Ground-state bootstrap of a soft mode with three components

On the whole of ℝ³, with ħ = 1, H = ½(p_x² + p_y² + p_z²) + V and
  V = −0.5(x² + y² + z²) + 0.5(x² + y² + z²)² − 0.5xyz.
Bound the ground energy E₀ on both sides.

Bounds, including derived ones, are rounded outwards (lower ones down, upper ones up). Widths and growth factors come from the printed numbers, and keep two significant digits.

Expanded, V = 0.5x⁴ + x²y² + x²z² + 0.5y⁴ + y²z² + 0.5z⁴ − 0.5xyz − 0.5x² − 0.5y² − 0.5z². The ground state is invariant under (y, z) → (−y, −z), (x, z) → (−x, −z), (y, z) → (z, y) and (x, y) → (y, x). The partial derivatives of V are
  V_x = 2x³ + 2xy² + 2xz² − 0.5yz − x
  V_y = 2x²y + 2y³ + 2yz² − 0.5xz − y
  V_z = 2x²z + 2y²z + 2z³ − 0.5xy − z
Stationarity, ⟨[H, O]⟩ = 0, gives
  O = xp_x: ⟨p_x²⟩ = 2⟨x⁴⟩ + 2⟨x²y²⟩ + 2⟨x²z²⟩ − 0.5⟨xyz⟩ − ⟨x²⟩
So E₀ = ⟨ε⟩, with ε = 1.5x⁴ + 3x²y² + 3x²z² + 1.5y⁴ + 3y²z² + 1.5z⁴ − 1.25xyz − x² − y² − z².

Every state has ⟨O†O⟩ ≥ 0, and the ground state also has ⟨O†[H, O]⟩ ≥ 0, as O cannot lower its energy. For O = ∂_x + W, with a polynomial W, these are ⟨P⟩ ≥ 0 and ⟨N⟩ ≥ 0, where
  P = xV_x + W² − W_x, N = ½V_xx − 2WV_x + 0.5|∇W|², and likewise in the other variables.

From below:
  O = ∂_x + 1.2x − 0.1yz: P₁ = 2x⁴ + 2x²y² + 2x²z² + 0.01y²z² − 0.74xyz + 0.44x² − 1.2
  O = ∂_y + 1.2y − 0.1xz: P₂ = 2x²y² + 0.01x²z² + 2y⁴ + 2y²z² − 0.74xyz + 0.44y² − 1.2
  O = ∂_z + 1.2z − 0.1xy: P₃ = 0.01x²y² + 2x²z² + 2y²z² + 2z⁴ − 0.74xyz + 0.44z² − 1.2
  ε − 0.5P₁ − 0.5P₂ − 0.5P₃ = 0.5x⁴ + 0.995x²y² + 0.995x²z² + 0.5y⁴ + 0.995y²z² + 0.5z⁴ − 0.14xyz − 1.22x² − 1.22y² − 1.22z² + 1.8
This equals 1 + Σ vᵀGv, where the positive pivots of G's Gaussian elimination show that it is a sum of squares:
  v = (z², y², x², 1), G = [0.5, 0.468, 0.468, −0.61; 0.468, 0.5, 0.4975, −0.622; 0.468, 0.4975, 0.5, −0.622; −0.61, −0.622, −0.622, 0.8], pivots ≈ 0.50, 0.062, 0.0049, 0.013
  v = (yz, x), G = [0.059, −0.035; −0.035, 0.024], pivots ≈ 0.059, 0.0032
  v = (xz, y), G = [0.059, −0.035; −0.035, 0.024], pivots ≈ 0.059, 0.0032
Hence E₀ ≥ 1.

From above:
  O = ∂_x + 2.1x: N₄ = −8.4x⁴ − 8.4x²y² − 8.4x²z² + 2.1xyz + 7.2x² + y² + z² + 1.705
  O = ∂_y + 2.1y: N₅ = −8.4x²y² − 8.4y⁴ − 8.4y²z² + 2.1xyz + x² + 7.2y² + z² + 1.705
  O = ∂_z + 2.1z: N₆ = −8.4x²z² − 8.4y²z² − 8.4z⁴ + 2.1xyz + x² + y² + 7.2z² + 1.705
  −ε − 0.2N₄ − 0.2N₅ − 0.2N₆ = 0.18x⁴ + 0.36x²y² + 0.36x²z² + 0.18y⁴ + 0.36y²z² + 0.18z⁴ − 0.01xyz − 0.84x² − 0.84y² − 0.84z² − 1.023
This equals −2.04 + 0.005y²z² + 0.005x²y² + Σ vᵀGv:
  v = (z², y², x², 1), G = [0.18, 0.1775, 0.1755, −0.42; 0.1775, 0.18, 0.1775, −0.4225; 0.1755, 0.1775, 0.18, −0.42; −0.42, −0.4225, −0.42, 1.017], pivots ≈ 0.18, 0.0050, 0.0049, 0.021
  v = (xz, y), G = [0.009, −0.005; −0.005, 0.005], pivots ≈ 0.0090, 0.0022
Hence E₀ ≤ 2.04.

Give weight 1 to x, y and z and weight 2 to each momentum. Both conditions, for all O up to a total weight, and stationarity, for products of two such O, form a semidefinite program in the moments. Its least and greatest ⟨H⟩ bound E₀, and its duals are checked exactly. The width between the bounds is relative to the zero-point energy, E₀ − min V ≈ 1.58.

constraints | free moments | lower | upper | width | seconds
⟨V⟩ with position moments only | 4 | −0.1648 | none | — | 0.01
weight 2, without ⟨O†[H, O]⟩ ≥ 0 | 4 | 1.05 | none | — | 0.02
weight 2 (13 operators) | 5 | 1.05 | 1.92 | 0.55 | 0.04
weight 3 (32 operators) | 11 | 1.4108 | 1.494 | 0.053 | 0.09
weight 4 (71 operators) | 20 | 1.415643 | 1.4171 | 9.2×10⁻⁴ | 0.2
weight 5 (140 operators) | 37 | 1.41567184 | 1.4156734 | 9.9×10⁻⁷ | 0.7
weight 6 (259 operators) | 60 | 1.41567190 | 1.41567191 | 6.3×10⁻⁹ | 4

Trial states give E₀ ≤ 1.433 (Hartree product) and E₀ ≤ 1.41567191 (24 oscillator states a variable). The bootstrap's upper bound passes the first at weight 4.

With constraints left out at weight 4, each bound's distance from the opposite end of the best interval, [1.41567190, 1.41567191], grows by the factor in brackets:

restriction | lower | upper
momenta appear in no product | 1.400 (×540) | 1.89 (×330)
no O above weight 2 mixes variables | 1.373 (×1500) | 1.58 (×120)
no O above weight 2 mixes three variables | 1.415639 (×1.1) | 1.4187 (×2.1)
⟨O†O⟩ only without momenta | 1.02 (×14000) | 1.483 (×47)
⟨O†[H, O]⟩ ≥ 0 only to weight 3, stationarity kept | 1.4108 (×170) | 1.494 (×55)

The same constraints bound other means. The further columns are uncertified.

mean of | certified at weight 4 | a loose optimum at weight 2, without ⟨O†[H, O]⟩ ≥ 0 | Hartree product state
x² | [0.3445, 0.3458] | 0.4145 | 0.34
x²y² | [0.10905, 0.10981] | 0.17 | 0.12
x⁴ | [0.3269, 0.3286] | 0.1718 | 0.31
p_x² | [0.74474, 0.74519] | 0.61 | 0.75

The loose optimum has ⟨x⁴⟩/⟨x²⟩² = 1.00, as if |x| took a single value, while the true ratio is in [2.733, 2.769]. The covariance of x² and y² is in [−0.0106, −0.0088], so they are anticorrelated. O = x + 0.05yz − 0.06x³ − 0.06xy² − 0.06xz² has zero mean, ⟨O[H, O]⟩ ≤ 0.4083 and ⟨O²⟩ ≥ 0.2838, so E₁ − E₀ ≤ 1.439 (diagonalization gives 1.431).